Nine quantum particles joined as a tree with five leaves: bounds from springs

Nine distinguishable particles of mass 1 move in the two-dimensional continuum at zero total momentum. They are bonded along 12, 13, 14, 25, 27, 29, 56, 78, and H = Σpᵢ²/2mᵢ + Σ_bonds v(r), with ħ = 1. Bound the ground-state energy E for v = −1/r and v = r⁴.

Bounds are rounded outwards (lower ones down, upper ones up), and the constants in their formulas in the safe direction. Percentages come from the printed numbers.

If the kinetic energy is at least Σap², with each p conjugate to its bond, then E is at least the sum of the lowest levels e(a) of ap² + v. The naive split divides each particle's 1/2m equally among its bonds. Any springs kr²/2 on the bonds give a split that wastes nothing: if their ground state has ⟨r²⟩ = D on a bond, then a = kD²/2 and p = Σₗ⟨rₗ·r⟩pₗ/⟨r²⟩ (optimized Hall–Post). In the tables D, a and e are rounded down in turn, and sums count each bond of a row. For k = 1 the normal modes' z = ω² solve (z − 1)(z² − 3z + 1)(z⁵ − 12z⁴ + 49z³ − 81z² + 50z − 9) = 0, and are 0.305, 0.382, 0.757, 1, 2.10, 2.62, 3.46, 5.38, so Σω = ΣD ≈ 10.29.
bonds | naive a | D | a
12 | 1/6 + 1/8 = 7/24 | 1.17618 | 0.69169
13, 14 | 1/6 + 1/2 = 2/3 | 1.32502 | 0.87783
25, 27 | 1/8 + 1/4 = 3/8 | 1.22634 | 0.75195
29 | 1/8 + 1/2 = 5/8 | 1.30088 | 0.84614
56, 78 | 1/4 + 1/2 = 3/4 | 1.35302 | 0.91533

For v = −1/r, scaling gives e(a) = −1/a. The best springs obey k ∝ 1/D^(3/2), solved by iteration (0.09 s) and rounded.
bond | naive e | e at k = 1 | tuned k | D | a | e
12 | −3.4286 | −1.4458 | 1 | 1.2121 | 0.7345 | −1.3615
13 (×2) | −1.5000 | −1.1392 | 0.62 | 1.6655 | 0.8599 | −1.1630
25 (×2) | −2.6667 | −1.3299 | 0.87 | 1.3314 | 0.7710 | −1.2971
29 | −1.6000 | −1.1819 | 0.69 | 1.5500 | 0.8288 | −1.2066
56 (×2) | −1.3334 | −1.0926 | 0.56 | 1.7849 | 0.8920 | −1.1211
Summing over bonds gives E ≥ −16.0288 (naive), −9.7511 (k = 1) and −9.7305 (tuned k). Parabolas α + 0.315 kr²/2 that touch v lie above it, so envelope theory gives Σα + Σω ≤ −7.2941 + 8.6630 × √0.315, and E ≤ −2.4320. A Gaussian with variances sD has ⟨H⟩ ≤ 2.1658/s − 8.1357/√s, so E ≤ −7.6403 at s = 0.283. Write it as exp(−ρ²/4s). Any function of this hyperradius ρ sees at most −0.54145∇² − 30.989/ρ in 16 dimensions, the operator that reproduces those terms, so E ≤ −7.8826. On a tree, a product of two-body ground states has no cross terms, so E ≤ 8 e(1) ≤ −8.0000.
Thus −9.7305 ≤ E ≤ −8.0000. Relative to the best upper bound, the three splits fall short by 100%, 22% and 22%, and the envelope misses by 70%. Tuning the springs closes 1% of the gap left at k = 1.

For v = r⁴, scaling gives e(a) ≥ 2.34482 a^(2/3). The best springs obey k ∝ D, solved by iteration (0.09 s) and rounded.
bond | naive e | e at k = 1 | tuned k | D | a | e
12 | 1.031 | 1.83393 | 0.91 | 1.22626 | 0.68418 | 1.82063
13 (×2) | 1.789 | 2.14972 | 0.99 | 1.33384 | 0.88066 | 2.15434
25 (×2) | 1.219 | 1.93895 | 0.93 | 1.26875 | 0.74852 | 1.93305
29 | 1.714 | 2.09767 | 0.97 | 1.32321 | 0.84917 | 2.10267
56 (×2) | 1.935 | 2.21052 | 1 | 1.35561 | 0.91883 | 2.21615
Summing over bonds gives E ≥ 12.631 (naive), 16.52998 (k = 1) and 16.53038 (tuned k). Parabolas α + 3.09 kr²/2 that touch v lie below it, so envelope theory gives Σα + Σω ≥ −4.452 + 10.111 × √3.09, and E ≥ 13.321. A Gaussian with variances sD has ⟨H⟩ ≤ 2.5279/s + 109.67 s², so E ≤ 16.787 at s = 0.226. Functions of its hyperradius see at most −0.63198∇² + 0.38080 ρ⁴ in 16 dimensions, so E ≤ 16.726. On a tree, a product of two-body ground states has no cross terms, so E ≤ 8 e(1) ≤ 18.759, as e(1) ≤ 2.34483.
Thus 16.53038 ≤ E ≤ 16.726. Relative to the best upper bound, the three splits fall short by 24%, 1.2% and 1.2%, and the envelope misses by 20%. Tuning the springs closes under 1% of the gap left at k = 1.